A hexagon in the magnetic field B = 4

The vertices are (0, 0), (3, 0), (4, 1), (2, 2), (1, 2) and (0, 1). Bound the lowest eigenvalue λ₁ of the continuum (−i∇ − A)², with curl A = B and hard walls.

Bounds, including that on |A|, are rounded outwards (lower ones down, upper ones up). Percentages come from the printed bounds.

The flux is 4×6/2π = 3.82 quanta. Take A = B(−0.7y + 0.6, 0.3x − 0.5).

corner | A/B | squared
(0, 0) | (0.6, −0.5) | 0.61
(3, 0) | (0.6, 0.4) | 0.52
(4, 1) | (−0.1, 0.7) | 0.5
(2, 2) | (−0.8, 0.1) | 0.65
(1, 2) | (−0.8, −0.2) | 0.68
(0, 1) | (−0.1, −0.5) | 0.26

So |A| ≤ 0.825B, and by the triangle inequality no √λₙ moves faster than 0.825 per unit of B. If the bound so carried for level n exceeds Ritz value n − 1, Lehmann–Goerisch restores tight lower bounds below n. Each step thus spends at least one level. At B = 0, where Lehmann–Goerisch starts the chain from Liu's bound on a higher level, 3.7566 ≤ λ₁ ≤ 3.7567. Each row carries one bound to the next field, checks it against the Ritz value below it, and encloses λ₁ there.

at the old B | new B | carried bound | Ritz | λ₁
λ₂₂ ≥ 58.64 | 0.26 | (√58.64 − 0.2145)² ≥ 55.40 | λ₂₁ ≤ 54.20 | 3.762 to 3.763
λ₂₁ ≥ 53.69 | 0.34 | (√53.69 − 0.066)² ≥ 52.72 | λ₂₀ ≤ 51.36 | 3.766 to 3.767
λ₂₀ ≥ 50.87 | 0.36 | (√50.87 − 0.0165)² ≥ 50.63 | λ₁₉ ≤ 50.12 | 3.767 to 3.768
λ₁₈ ≥ 48.78 | 0.74 | (√48.78 − 0.3135)² ≥ 44.49 | λ₁₇ ≤ 44.12 | 3.802 to 3.803
λ₁₇ ≥ 43.82 | 0.84 | (√43.82 − 0.0825)² ≥ 42.73 | λ₁₆ ≤ 42.23 | 3.815 to 3.816
λ₁₅ ≥ 41.20 | 0.96 | (√41.20 − 0.099)² ≥ 39.93 | λ₁₄ ≤ 39.50 | 3.833 to 3.834
λ₁₄ ≥ 39.10 | 1.34 | (√39.10 − 0.3135)² ≥ 35.27 | λ₁₃ ≤ 35.00 | 3.906 to 3.907
λ₁₃ ≥ 34.82 | 1.44 | (√34.82 − 0.0825)² ≥ 33.85 | λ₁₂ ≤ 33.58 | 3.929 to 3.930
λ₁₂ ≥ 33.36 | 1.7 | (√33.36 − 0.2145)² ≥ 30.92 | λ₁₁ ≤ 30.73 | 3.996 to 3.998
λ₁₁ ≥ 30.45 | 2.04 | (√30.45 − 0.2805)² ≥ 27.43 | λ₁₀ ≤ 27.22 | 4.101 to 4.102
λ₁₀ ≥ 27.09 | 2.08 | (√27.09 − 0.033)² ≥ 26.74 | λ₉ ≤ 26.52 | 4.114 to 4.115
λ₉ ≥ 26.37 | 2.36 | (√26.37 − 0.231)² ≥ 24.05 | λ₈ ≤ 23.87 | 4.215 to 4.216
λ₈ ≥ 23.75 | 2.8 | (√23.75 − 0.363)² ≥ 20.34 | λ₇ ≤ 20.26 | 4.397 to 4.399
λ₇ ≥ 20.12 | 3.02 | (√20.12 − 0.1815)² ≥ 18.52 | λ₆ ≤ 18.41 | 4.499 to 4.500
λ₆ ≥ 18.31 | 3.44 | (√18.31 − 0.3465)² ≥ 15.46 | λ₅ ≤ 15.40 | 4.711 to 4.712
λ₅ ≥ 15.32 | 3.74 | (√15.32 − 0.2475)² ≥ 13.44 | λ₄ ≤ 13.30 | 4.877 to 4.878
λ₄ ≥ 13.25 | 4 | (√13.25 − 0.2145)² ≥ 11.73 | λ₃ ≤ 9.569 | 5.03069 to 5.03081

After 17 steps with 586 quintic functions (5.5 s), 5.03069 ≤ λ₁ ≤ 5.03081, a width of 0.0094% of the magnetic shift, which is about 5.03081 − 3.7566 = 1.27421. Also 6.875 ≤ λ₂ ≤ 6.876 and 9.567 ≤ λ₃ ≤ 9.569. The Landau bound λ₁ ≥ B reaches 80% of λ₁, and the diamagnetic bound, which is the field-free 3.7566, reaches 75%. Uncertified, the field-free state has the position covariance C ≈ [0.310, −0.005; −0.005, 0.120], so its shift B² det C/tr C ≈ 1.38 in the best linear gauge is 1.08 times the true one.